Free energy of the three-state Potts antiferromagnet in a field on the triangular lattice with second neighbours

The infinite triangular lattice with second neighbours has a site at each integer (x,y). Bonds join sites that differ by (1,0), (0,1), (1,−1), (1,1), (2,−1) or (1,−2). Each site has a colour a, b or c. δᵢⱼ is 1 for equal colours, uᵢ is 1 for colour a, and both are otherwise 0. The Boltzmann weight has a factor (2/3)^δᵢⱼ for each bond and (3/4)^uᵢ for each site. Z sums these weights on a box of N sites with free boundaries. Bound p = lim (ln Z)/N, which is −βf per site.

Bounds are rounded outwards (lower ones down, upper ones up). Gaps and percentages come from the printed numbers.

Give the states a, b, c independent probabilities (7/23, 8/23, 8/23) on every site. By Gibbs–Bogoliubov, p is at least any state's entropy plus its mean log weight, here 1.0967 + 2.0076 ln(2/3) + (7/23) ln(3/4), so p ≥ 0.1951.

Order the sites by y, then x, and write the weight as a product of one factor W per site, which depends on that site and on a few earlier ones, its shield. Summing over the last site turns its W into a number R(shield), and so on backwards, so each site multiplies Z by between min R and max R. Moving a positive factor from some sites in one W to their translates in another leaves p unchanged, and can make R more even. Site 0 is the origin, and its shield is the first k of 1, 2, … = (−1,0), (2,−1), (1,−1), (0,−1), (−1,−1), (1,−2), (−2,0), (3,−1), (−3,0). Shield states are listed up to exchanging b and c.

With nothing moved, only the sites that interact with site 0 matter.
W = (2/3)^(δ₀₁ + δ₀₂ + δ₀₃ + δ₀₄ + δ₀₅ + δ₀₆) · (3/4)^u₀. The 365 sums run from R(aabbcc) = 0.3333 + 2×0.4444 ≈ 1.222 to R(aaaaaa) = 0.066 + 2 = 2.066.
Hence, rounding outwards, 1.222 ≤ e^p ≤ 2.066, and 0.200 ≤ p ≤ 0.726.

At k = 6, move factors from 2,3 to 0,1; 3,4 to 0,1; 3,6 to 0,4; 4,5 to 0,1 and 4,6 to 0,3.
W = (2/3)^(δ₀₁ + δ₀₂ + δ₀₃ + δ₀₄ + δ₀₅ + δ₀₆) · (3/4)^u₀ · (11/10)^(2δ₀₁ − δ₂₃ − δ₄₅) · (9/8)^(δ₀₁ − δ₃₄) · (19/18)^(δ₀₃ + δ₀₄ − δ₃₆ − δ₄₆). The 365 sums run from R(abbbcb) = 0.4936 + 0.1596 + 0.4835 ≈ 1.137 to R(aabcaa) = 0.2017 + 2×0.7037 ≈ 1.609.
Hence, rounding outwards, 1.136 ≤ e^p ≤ 1.610, and 0.127 ≤ p ≤ 0.477.

Next, arbitrary moved factors are optimized for each side separately, the lower one by a local search. The upper bound is then the Markov entropy decomposition, which replaces the entropy per site by that of a site given its shield. Gaps are relative to Δ = p − 0.1918, the gain over uniformly random states, which is 0.0842 at the midpoint of the best bounds.
k | shield states | p ≥ | p ≤ | gap/Δ | time
6 | 365 | 0.221 | 0.336 | 137% | 0.4 s
7 | 1,094 | 0.238 | 0.314 | 90% | 0.6 s
8 | 3,281 | 0.242 | 0.314 | 86% | 2 s
9 | 9,842 | 0.252 | 0.300 | 57% | 9 s

Adding (−3,0) at k = 9 divides the gap by 1.5, while adding (3,−1) at k = 8 removes 5.3% of it. The Bethe approximation, 0.2994, is not excluded by the bounds. At k = 7, the upper bound is 0.726 with nothing moved, 0.644 with one-site factors, 0.323 with pairs, 0.315 with triples and 0.314 with four-site factors, as with all factors.

The local distribution that attains the k = 9 upper bound has, uncertified, ⟨δᵢⱼ⟩ = 0.259 and ⟨uᵢ⟩ = 0.310, against 0.335 and 0.304 in the product state. With the weight (3/4)^(uᵢ) changed to w^(uᵢ), the bounds on p are these.
w | product state ≥ | k = 7 ≥ | k = 7 ≤
2/5 | 0.017 | 0.059 | 0.135
3/5 | 0.128 | 0.171 | 0.247
2/3 | 0.159 | 0.202 | 0.278
3/4 | 0.195 | 0.238 | 0.314
4/5 | 0.215 | 0.258 | 0.335
5/6 | 0.228 | 0.271 | 0.348
10/11 | 0.256 | 0.299 | 0.376